⁹⁰Zr in the f5/2–p3/2–p1/2–g9/2 shell model with pairing and quadrupole forces, spin 3

⁹⁰Zr is modelled as twelve protons outside an inert ⁷⁸Ni core, in the finite basis of the orbits 0f5/2, 1p3/2, 1p1/2 and 0g9/2 at ε = 0, 1.1, 2.5 and 4 MeV. They interact only through pairing of time-reversed states, with G = 0.15 MeV (so that a J = 0 pair in one orbit gains (j + ½)G), and the force −0.07 MeV·(r₁r₂/b²)² P₂(cos θ₁₂) between distinct nucleons, for oscillator orbitals of length b. Bound E, the lowest of the 4,398 levels with spin I = 3 and either parity.

After allowing for any numerical error, bounds are rounded outwards (lower ones down, upper ones up). Gaps come from the printed numbers.

Some diagonal elements of the interaction V, in MeV:
p3/2–p3/2, J = 0, 2: −0.58, 0.17
p3/2–p1/2, J = 1, 2: 0.28, 0.06
p3/2–g9/2, J = 3…6: −0.23, 0.10, 0.21, −0.13
p1/2–p1/2, J = 0: −0.15
p1/2–g9/2, J = 4, 5: 0, 0
g9/2–g9/2, J = 0, 2, 4, 6, 8: −1.26, −0.33, −0.01, 0.25, 0.09
Between J = 0 pairs in f5/2, p3/2, p1/2, g9/2, V ≈ [−0.77, −0.44, −0.60, −0.58; −0.44, −0.58, −0.61, −0.47; −0.60, −0.61, −0.15, −0.34; −0.58, −0.47, −0.34, −1.26].

Average over all determinants of (f5/2)⁶ (p3/2)⁴ (p1/2)². Pair counts times means of the unrounded V are 15·0.035 for f5/2–f5/2, 24·0.014 for f5/2–p3/2, 12·0.098 for f5/2–p1/2, 6·0.044 for p3/2–p3/2, 8·0.142 for p3/2–p1/2 and 1·(−0.150) for p1/2–p1/2. With Σε = 9.4, this centroid, taken without regard to spin, is 12.69.

H is the sum over 66 pairs of V + (ε₁ + ε₂)/11, whose lowest eigenvalues are at least −1.940 (J = 0⁺), −0.325 (J = 2⁺), −0.138 (J = 0⁺), −0.113 (J = 2⁺), −0.111 (J = 1⁺), −0.050 (J = 0⁺) and −0.028 (J = 4⁺). So E ≥ 66·(−1.940) ≥ −128.04. By Yang's bound one pair state holds at most 12·12/(2·22) = 36/11 pairs, so filling the multiplets gives E ≥ (36/11)·(−1.940) + (180/11)·(−0.325) + (36/11)·(−0.138) + (180/11)·(−0.113) + (108/11)·(−0.111) + (36/11)·(−0.050) + (150/11)·(−0.028) ≥ −15.61.

Minimizing ⟨H⟩ over two-body density matrices that obey necessary conditions gives a lower bound. Coupled to good angular momentum, the matrix has 65 entries, with ⟨I²⟩ = 12 (which fixes the spin only on average). D, Q and G require ⟨O†O⟩ ≥ 0 for O = aa, a†a† and a†a, and T1 and T2 require ⟨O†O + OO†⟩ ≥ 0 for a†a†a† and a†a†a, in blocks labelled by the rank and parity of O. Where a row's optimum clearly violates a block not yet imposed, one is named.
conditions | blocks, largest size | E ≥ | gap | violated eigenvalue | time
D | 13, 6 | −76.99 | 4012% | G(1⁺): −11 | 30 ms
DQ | 26, 6 | −35.26 | 2182% | G(1⁺): −4.0 | 70 ms
DG | 29, 9 | 10.45 | 177% | Q(0⁺): −0.31 | 80 ms
DQG | 42, 9 | 10.90 | 157% | T2(9/2⁺): −0.10 | 0.1 s
+T1 | 63, 16 | 11.14 | 147% | T2(1/2⁻): −0.052 | 0.2 s
+T2 | 88, 50 | 11.42 | 135% | – | 1 s
From above, diagonalization in the better parity sector (20,642 states, 10 s) gives 14.49. So 11.42 ≤ E ≤ 14.49 MeV, with the lower bound from the +T2 row, whose own certificate isn't printed. Gaps to that upper bound are shares of 2.28 MeV, the depth of V's lowest eigenvalue.

In the trial state, the DQG certificate's squares make up its gap of 3.59 MeV (G 78%, D 11%, Q 11%). Of its 16 G blocks, these matter most. Listed, from unrounded values, are the lowest eigenvalue at the DQ optimum, the MeV lost if the block is dropped, its squares' value in the trial state, and the main transitions in its leading square.
block | eigenvalue | loss | value | transitions
(1⁺) | −4.00 | 0.48 | 0.65 | 48% p3/2→f5/2, 20% p1/2→p1/2, 12% f5/2→p3/2
(3⁺) | −4.00 | 0.35 | 0.55 | 96% g9/2→g9/2
(3⁻) | −1.78 | 0.19 | 0.56 | 84% g9/2→p3/2, 15% g9/2→f5/2
(4⁻) | −1.78 | 0.17 | 0.37 | 63% g9/2→p3/2, 23% g9/2→p1/2, 7% g9/2→f5/2
(2⁺) | −4.00 | 0.16 | 0.33 | 46% p1/2→f5/2, 29% p1/2→p3/2, 16% g9/2→g9/2
(2⁻) | −1.45 | 0.11 | 0.01 | 99% g9/2→f5/2
(5⁻) | −1.78 | 0.094 | 0.29 | 41% g9/2→f5/2, 31% g9/2→p1/2, 23% g9/2→p3/2

The orbits' occupations (uncertified), and the number of pairs in the fullest J = 0 state:
optimum | f5/2 | p3/2 | p1/2 | g9/2 | pairs
DQ | 4.00 | 2.00 | 1.00 | 5.00 | 28.30
DQG | 5.69 | 3.50 | 0.45 | 2.36 | 1.62
+T1 | 5.79 | 3.61 | 0.49 | 2.11 | 1.63
+T2 | 5.86 | 3.71 | 0.49 | 1.94 | 1.44
diagonalization | 5.88 | 2.91 | 0.47 | 2.74 | 1.06

The lowest level of each of these spins, with the same H, has these two lower bounds and upper bound:
I | DQG | +T2 | E ≤
0 | 10.72 | 11.26 | 11.32
1 | 10.74 | 11.26 | 14.27
2 | 10.80 | 11.32 | 12.47
3 | 10.90 | 11.42 | 14.49
4 | 11.03 | 11.57 | 13.00
5 | 11.20 | 11.78 | 13.02
6 | 11.41 | 12.05 | 13.38
These figures can't order I = 1 or 2 against I = 0. Above the I = 0 level, I = 4 lies at 0.25 to 1.74, I = 5 lies at 0.46 to 1.76 and I = 6 lies at 0.73 to 2.12 MeV, and I = 3 lies above it too. A mixture of the I = 0 and 6 trial states has the same ⟨I²⟩ as I = 3 and an energy of at most 11.91, so no further positivity condition could lift that spin's bound above that energy.